Cutting planes from counting electrons and coupling spins: 7 electrons in 9 orbitals of nitrogen dioxide with its O1–N and N–O3 bonds stretched to 2.45 Å

Nitrogen dioxide (NO₂, SMILES O=N[O], with its heavy atoms numbered from the left), with its O1–N and N–O3 bonds stretched from 1.18 to 2.45 Å. It lies in the yz plane. We keep 7 electrons in 9 localized ROHF/6-31G* orbitals of the doublet, and freeze the other 16. Filled in the mean field: 1 = s(N), 2 = p(O3), 3 = px(O3). Half filled: 4 = pz(N). Empty: 5 = px(N), 6 = p′(O3), 7 = outer s(N), 8 = outer p(O3), 9 = outer px(O3). Outer orbitals lie beyond the valence shells.

H = Σ h_pq E_pq + ½ Σ (pq|rs)(E_pq E_rs − δ_qr E_ps), where E_pq = a_p†a_q + b_p†b_q, and a and b annihilate up and down electrons. Our bounds are for this finite model, defined by these rounded integrals, with h_pq = h_qp, (pq|rs) = (qp|rs) = (rs|pq) and all others zero. Repulsion integrals under 10 were replaced by their mean field. All energies are in millihartree.
h11 = −3162, h22 = −3393, h33 = −3390, h44 = −2657, h55 = −2661, h66 = −3436, h77 = −1364, h88 = −1822, h99 = −1819, h12 = −3, h14 = −49, h16 = −5, h17 = 262, h24 = 20, h28 = 581, h35 = 25, h39 = 582, h46 = 27, h47 = 5, h48 = −14, h59 = −22, h67 = −93, h78 = −5
(11|11) = 686, (11|22) = 213, (11|33) = 213, (11|44) = 674, (11|55) = 680, (11|66) = 240, (11|77) = 547, (11|88) = 210, (11|99) = 209, (22|22) = 799, (22|33) = 719, (22|44) = 211, (22|55) = 209, (22|66) = 713, (22|77) = 219, (22|88) = 646, (22|99) = 594, (33|33) = 798, (33|44) = 210, (33|55) = 209, (33|66) = 713, (33|77) = 219, (33|88) = 592, (33|99) = 647, (44|44) = 714, (44|55) = 648, (44|66) = 236, (44|77) = 550, (44|88) = 209, (44|99) = 206, (55|55) = 728, (55|66) = 234, (55|77) = 541, (55|88) = 206, (55|99) = 206, (66|66) = 785, (66|77) = 241, (66|88) = 588, (66|99) = 589, (77|77) = 471, (77|88) = 214, (77|99) = 213, (88|88) = 566, (88|99) = 515, (99|99) = 568
(14|14) = 138, (15|15) = 138, (17|17) = 84, (23|23) = 40, (26|26) = 39, (28|28) = 154, (29|29) = 17, (36|36) = 39, (38|38) = 17, (39|39) = 154, (45|45) = 37, (47|47) = 58, (57|57) = 32, (68|68) = 16, (69|69) = 16, (89|89) = 26
(11|16) = 26, (11|17) = −140, (11|24) = 11, (11|35) = 12, (11|46) = 21, (11|48) = −19, (11|59) = −15, (11|67) = −27, (22|14) = 13, (22|16) = −12, (22|24) = −20, (22|28) = −214, (22|35) = −19, (22|39) = −190, (22|46) = −17, (22|48) = 14, (22|59) = 14, (22|67) = 46, (33|14) = 13, (33|16) = −12, (33|24) = −17, (33|28) = −190, (33|35) = −22, (33|39) = −214, (33|46) = −17, (33|48) = 12, (33|59) = 15, (33|67) = 46, (44|16) = 26, (44|17) = −155, (44|24) = 12, (44|35) = 11, (44|46) = 23, (44|48) = −21, (44|59) = −15, (44|67) = −27, (55|16) = 26, (55|17) = −132, (55|24) = 10, (55|35) = 13, (55|46) = 20, (55|48) = −18, (55|59) = −18, (55|67) = −25, (66|14) = 14, (66|16) = −12, (66|24) = −16, (66|28) = −190, (66|35) = −18, (66|39) = −190, (66|46) = −18, (66|48) = 12, (66|59) = 13, (66|67) = 50, (77|16) = 16, (77|17) = −86, (77|46) = 14, (77|48) = −13, (77|59) = −10, (77|67) = −20, (88|14) = 12, (88|24) = −14, (88|28) = −146, (88|35) = −14, (88|39) = −137, (88|46) = −13, (88|48) = 11, (88|59) = 11, (88|67) = 34, (99|14) = 11, (99|24) = −13, (99|28) = −138, (99|35) = −16, (99|39) = −147, (99|46) = −13, (99|48) = 10, (99|59) = 12, (99|67) = 34
(14|47) = −65, (16|17) = −10, (23|29) = −12, (23|38) = −12, (23|89) = 27, (26|68) = −13, (28|39) = 121, (28|67) = −21, (29|38) = 17, (36|69) = −13, (39|67) = −21

How far can a lower bound on the energy E of the lowest doublet be raised by linear inequalities that can be derived by hand, with no new matrix conditions? The variational 2-RDM (two-electron reduced density matrix) lower bound, or bootstrap, is a semidefinite program. Its unknowns are the one- and two-body moments (expectation values), and it minimizes ⟨H⟩ under conditions that the true state meets. The moments that it finds, the minimizer, need not be those of any state. They can be taken real, and averaged over spin rotations and the changes of orbitals' signs that leave H unchanged. For an open shell, averaging over rotations makes the program smaller but the bound weaker. We start with the sum rules ⟨N⟩ = 7, ⟨E_pq N⟩ = 7⟨E_pq⟩ and ⟨S²⟩ = ¾, and with ⟨O†O⟩ ≥ 0 for every O that removes two electrons (the P condition), adds two (Q) or moves one (G). At each step we try several further conditions, and keep the cheapest that gains at least half as much as the best.

For orbital 1, say, α1 = a1†a1, β1 = b1†b1, α1′ = 1 − α1, n1 = E11, m1 = 2 − n1, q1 = n1 − 1, S1 is its spin, and z1, s1 and d1 project on zero, single and double occupation. A configuration lists the number of electrons in each orbital. The upper bound comes from a truncated configuration-interaction (CI) trial state, here CISD (up to two electrons moved from 212101000), at −13863.651. Its main configurations, with their weights rounded down, are 212101000 95.4%, 012121000 1.4%, 212200000 0.89%, 222001000 0.60%, 221011000 0.33%, 210101002 0.33%. We build several such states with the help of full CI, which is affordable here, and pick one with a small error. Full CI also guides the search, by showing how much is left to gain. Numbers are computed in floating point unless they are called proved. Proved bounds are rounded outwards. Unproved energies and gains can be off by 1 in their last digit, as we round them so that they add up. Working uses the printed numbers, an expectation value given without working uses the unrounded moments, and a 0 may be a small number rounded.

Step 1. P, Q and G give −13893.977, which leaves a gap of 30.326. We show a few of the moments, rounded, in units of 10⁻³. We mostly pick ones that differ a lot from the trial state's, or that a test below depends on.
moment | meaning | trial state | minimizer
m3 | holes in px(O3) | 15 | 530
z1 | s(N) empty | 15 | 27
m1q4 | holes in s(N) times excess electrons in pz(N) | 0 | 20
q2m3 | excess electrons in p(O3) times holes in px(O3) | 1 | 419
q4n5 | excess electrons in pz(N) times electrons in px(N) | −3 | −352
S3·S5 | spin correlation of px(O3) and px(N) | −2 | −259
E41² | a pair from s(N) to pz(N) | −1 | −113
Against the trial state, the minimizer changes the terms of H that move no electrons by +28.44. Among the others, it saves most on moving a pair from s(N) to pz(N) (−15.37), then a pair from p(O3) to outer p(O3) (−12.20), then an electron from px(O3) to px(N) (−8.11).

To find the numbered tests, we scan thousands of simple inequalities at the minimizer, and pick a few that it breaks, favouring short ones with a large estimated gain.

(1) X = q4 + n5 + n7 − m1, the electrons in s(N), pz(N), px(N) and outer s(N) less 3, takes integer values, so X² ≥ X.
⟨X⟩ = ⟨q4 + n5 + n7 − m1⟩ = −334 + 482 + 7 − 55 = 100
⟨X²⟩ = ⟨1 + m1 + n5 + n7 + 2 z1 − s4 + 2 d5 + 2 d7 − 2 m1q4 − 2 m1n5 − 2 m1n7 + 2 q4n5 + 2 q4n7 + 2 n5n7⟩ = 1000 + 55 + 482 + 7 + 2(27) − 646 + 2(10) + 2(2) − 2(20) − 2(77) − 2(13) + 2(−352) + 2(0) + 2(3) = 58
⟨½X(X − 1)⟩ = ½(58) − ½(100) = −21, which is impossible. The trial state gives 6.4. Mixing in 21/27.4 ≈ 77% of the trial state would repair it, so alone it can close at most that much of the gap.

(2) W = S1·S7 − 2 S1·S5 vanishes unless s(N) has an unpaired electron. If only orbital 7 has one too, W ≥ −¾, and if only 5 has, W ≥ −½. If both have, W is −¼ in the quartet and ¼ ± ½√7 in the doublets. So, rounding down, W ≥ −(9/8) s1.
⟨(9/8) s1 + S1·S7 − 2 S1·S5⟩ = (9/8)(1) + 0 − 2(7) ≈ −12.9, which is impossible. The trial state gives 3.3. So alone it can close at most 12.9/16.2 ≈ 80% of the gap.

(3) X = m3 − q2, or 3 less the electrons in p(O3) and px(O3), takes integer values, so X² ≥ X.
⟨X⟩ = ⟨m3 − q2⟩ = 530 − 385 = 145
⟨X²⟩ = ⟨1 + m3 − s2 + 2 z3 − 2 q2m3⟩ = 1000 + 530 − 606 + 2(5) − 2(419) = 96
⟨½X(X − 1)⟩ = ½(96) − ½(145) = −24.5, which is impossible. The trial state gives 12.7. So alone it can close at most 24.5/37.2 ≈ 66% of the gap.

A condition's cost is its number of Lagrange multipliers: one for an equation or inequality, and r(r + 1)/2 for each spin block with r rows, which makes 10044 for P, Q and G. Its gain is the rise in the bound when we add it and solve again.
condition | cost | gain
(1) alone | 1 | 0.731
(2) alone | 1 | 1.494
(3) alone | 1 | 0.519
(1), (2) and (3) | 3 | 2.255
(3) for every choice of orbitals | 36 | 0.519
We keep (2) alone, and the gap falls to 28.832.

Step 2.
moment | meaning | trial state | minimizer
m3 | holes in px(O3) | 15 | 519
s4 | pz(N) singly occupied | 981 | 704
S1·S4 | spin correlation of s(N) and pz(N) | −1 | 7
S3·S5 | spin correlation of px(O3) and px(N) | −2 | −228
E82² | a pair from p(O3) to outer p(O3) | −1 | −79

(4) W = S1·S6 − 3 S1·S4 vanishes unless s(N) has an unpaired electron. If only orbital 6 has one too, W ≥ −¾, and if only 4 has, W ≥ −¾. If both have, W is −½ in the quartet and ½ ± ½√13 in the doublets. So, rounding down, W ≥ −(11/8) s1.
⟨(11/8) s1 + S1·S6 − 3 S1·S4⟩ = (11/8)(1) + (−8) − 3(7) ≈ −27.6, which is impossible. The trial state gives 5.3. So alone it can close at most 27.6/32.9 ≈ 84% of the gap.

(5) The spin of pz(N) can couple to s(N) only while that holds one electron, and S1·S4 is −¾ in a singlet and ¼ in a triplet. So S1·S4 ≤ ¼ s1.
⟨¼ s1 − S1·S4⟩ = ¼(1) − 7 = −6.75, which is impossible. The trial state gives 1.6. So alone it can close at most 6.75/8.35 ≈ 81% of the gap.

(6) While pz(N) holds one electron, the other orbitals have spin 0 or 1, to make ½ in all. Then S4·S = ½(S² + S4² − (S − S4)²) is ¾ or −¼. So S4·S ≥ −¼ s4.
⟨S4·S⟩ = ⟨¾ s4 + S1·S4 + S2·S4 + S3·S4 + S4·S5 + S4·S6 + S4·S7 + S4·S8 + S4·S9⟩ = ¾(704) + 7 + (−347) + (−62) + 30 + (−434) + (−4) + (−1) + (−1) = −284
⟨¼ s4 + S4·S⟩ = ¼(704) + (−284) = −108, which is impossible. The trial state gives 0.9.

condition | cost | gain
(4) alone | 1 | 0.885
(5) alone | 1 | 0.836
(6) alone | 1 | 0.165
(1) alone | 1 | 0.720
(3) alone | 1 | 0.496
(6) for every choice of orbitals | 9 | 0.389
(5) for every choice of orbitals | 72 | 0.943
We keep (4) alone, and the gap falls to 27.947.

Step 3.
moment | meaning | trial state | minimizer
m3 | holes in px(O3) | 15 | 522
s4 | pz(N) singly occupied | 981 | 726
q2m3 | excess electrons in p(O3) times holes in px(O3) | 1 | 412
q2q4 | excess electrons in p(O3) times excess electrons in pz(N) | −10 | −299
E82² | a pair from p(O3) to outer p(O3) | −1 | −79

(7) The spin of pz(N) can't pair fully with p(O3) and p′(O3) at once. They have spin j ≤ 1, and its product with a spin ½ is at least −(j + 1)/2. So S4·(S2 + S6) ≥ −s4.
⟨s4 + S2·S4 + S4·S6⟩ = 726 + (−347) + (−453) = −74, which is impossible. The trial state gives 5.5.

(8) X = m3 − q2 − q6 − n9, or 4 less the electrons in p(O3), px(O3), p′(O3) and outer px(O3), takes integer values, so X² ≥ X.
⟨X⟩ = ⟨m3 − q2 − q6 − n9⟩ = 522 − 377 − 20 − 12 = 113
⟨X²⟩ = ⟨2 + m3 + n9 − s2 + 2 z3 − s6 + 2 d9 − 2 q2m3 + 2 q2q6 + 2 q2n9 − 2 m3q6 − 2 m3n9 + 2 q6n9⟩ = 2000 + 522 + 12 − 614 + 2(5) − 967 + 2(5) − 2(412) + 2(2) + 2(5) − 2(19) − 2(20) + 2(−8) = 69
⟨½X(X − 1)⟩ = ½(69) − ½(113) = −22, which is impossible. The trial state gives 6.4. So alone it can close at most 22/28.4 ≈ 77% of the gap.

(9) X = α2 + α4 + α6 − 1 takes integer values, so X(X − 1) ≥ 0.
⟨½X(X − 1)⟩ = ⟨1 − α2 − α4 − α6 + α2α4 + α2α6 + α4α6⟩ = 1000 − 689 − 373 − 510 + 90 + 398 + 36 = −48, which is impossible. The trial state gives 1.6.

A triangle inequality says that the probabilities of an occupation pattern on three spin orbitals and of its opposite have a nonnegative sum.
condition | cost | gain
(7) alone | 1 | 0.116
(8) alone | 1 | 0.858
(9) alone | 1 | 0.353
(5) alone | 1 | 0.044
(7), (8) and (9) | 3 | 1.151
(5) for every choice of orbitals | 72 | 0.124
(9) for every choice of orbitals | 84 | 0.354
(7) for every choice of orbitals | 252 | 0.409
all triangle inequalities | 1632 | 0.765
The last addition has cut the gain of (5) from 0.836 to 0.044. We keep (8) alone, and the gap falls to 27.089.

Step 4. The unit is now 10⁻⁴.
moment | meaning | trial state | minimizer
d8 | outer p(O3) doubly occupied | 1 | 48
m3 | holes in px(O3) | 146 | 4915
m3n5 | holes in px(O3) times electrons in px(N) | 34 | 4175
q2q4 | excess electrons in p(O3) times excess electrons in pz(N) | −97 | −3142
E82² | a pair from p(O3) to outer p(O3) | −5 | −833
Against the trial state, the minimizer changes the terms of H that move no electrons by +32.70. Among the others, it saves most on moving a pair from p(O3) to outer p(O3) (−12.74), then a pair from s(N) to pz(N) (−10.90), then an electron from px(O3) to px(N) (−8.35).

(10) X = m3 − n5, or 2 less the electrons in px(O3) and px(N), takes integer values, so X² ≥ X.
⟨X⟩ = ⟨m3 − n5⟩ = 4915 − 3683 = 1232
⟨X²⟩ = ⟨m3 + n5 + 2 z3 + 2 d5 − 2 m3n5⟩ = 4915 + 3683 + 2(46) + 2(109) − 2(4175) = 558
⟨½X(X − 1)⟩ = ½(558) − ½(1232) = −337, which is impossible. The trial state gives 476. So alone it can close at most 337/813 ≈ 41% of the gap.

(11) X = β2 + β4 + β6 − α1′ − 1 takes integer values, so X(X − 1) ≥ 0.
⟨½X(X − 1)⟩ = ⟨1 + 2 α1′ − β2 − β4 − β6 − α1′β2 − α1′β4 − α1′β6 + β2β4 + β2β6 + β4β6⟩ = 10000 + 2(230) − 6934 − 3642 − 5110 − 175 − 138 − 145 + 846 + 4010 + 424 = −404, which is impossible. The trial state gives 107. So alone it can close at most 404/511 ≈ 79% of the gap.

(12) The spin of outer p(O3) can't pair fully with p(O3) and outer px(O3) at once. They have spin j ≤ 1. So S8·(S2 + S9) ≥ −s8.
⟨s8 + S2·S8 + S8·S9⟩ = 23 + (−35) + (−12) = −24, which is impossible. The trial state gives 36. So alone it can close at most 24/60 ≈ 40% of the gap.

condition | cost | gain
(10) alone | 1 | 0.081
(11) alone | 1 | 0.309
(12) alone | 1 | 0.178
(10) for every choice of orbitals | 36 | 0.081
(12) for every choice of orbitals | 252 | 0.444
(7) for every choice of orbitals | 252 | 0.444
all triangle inequalities | 1632 | 0.659
We keep (12) for every choice of orbitals, and the gap falls to 26.645.

Step 5. The unit is now 10⁻³.
moment | meaning | trial state | minimizer
m3 | holes in px(O3) | 15 | 493
q2 | excess electrons in p(O3) | 6 | 383
m3q4 | holes in px(O3) times excess electrons in pz(N) | −3 | −306
q4n9 | excess electrons in pz(N) times electrons in outer px(O3) | 0 | 3
E82² | a pair from p(O3) to outer p(O3) | −1 | −76

(13) X = m3 + q4 − n9 takes integer values, so X² ≥ X.
⟨X⟩ = ⟨m3 + q4 − n9⟩ = 493 + (−256) − 12 = 225
⟨X²⟩ = ⟨1 + m3 + n9 + 2 z3 − s4 + 2 d9 + 2 m3q4 − 2 m3n9 − 2 q4n9⟩ = 1000 + 493 + 12 + 2(5) − 723 + 2(4) + 2(−306) − 2(20) − 2(3) = 142
⟨½X(X − 1)⟩ = ½(142) − ½(225) = −41.5, which is impossible. The trial state gives 6.6.

condition | cost | gain
(13) alone | 1 | 0.135
(13) for every choice of orbitals | 252 | 0.151
(7) for every choice of orbitals | 252 | 0.000
all triangle inequalities | 1632 | 0.331
We keep all triangle inequalities, and the gap falls to 26.314.

Erdahl's T1 condition is ⟨O†O + OO†⟩ ≥ 0 for any sum O of products of three annihilators. The three-body terms cancel. T2 is like T1, but for products of a creator followed by two annihilators. T2′ extends T2 by letting each of its two squares add its own single annihilators, on any of the same orbitals, to O.
These five additions cost 1887, and close 13% of the gap. Leaving out each addition in turn would lose 0.084, 0.107, 0.778, 0.116 and 0.331. For comparison, P, Q and G would leave 23.624 with all of T1 at a cost of 32490, or 9.520 with all of T2′ at a cost of 332028. On top of all of T2′, our inequalities would still gain 1.803, so it doesn't imply them all.

For the member of the multiplet with Sz = S, which S₊ annihilates, instead of the average over rotations, P, Q and G alone would cost 29151 and leave an energy gap of 25.179.

For the conditions that we kept, the Lagrange multipliers write H as a constant plus terms with nonnegative expectation values (a sum-of-squares certificate, too long to print). Rounding them and the trial state, checking in exact arithmetic and rounding the result outwards proves −13889.965 ≤ E ≤ −13863.650.
Evaluating the certificate in the trial state shows where the remaining gap is, rounded so as to add up: 6.017 in P, 3.519 in Q, 14.489 in G, 0.442 in (2), 0.316 in (4), 0.431 in (8), 0.731 in (12) for every choice of orbitals and 0.369 in all triangle inequalities. Full CI gives −13865.941, so 2.290 of the gap is the trial state's own error.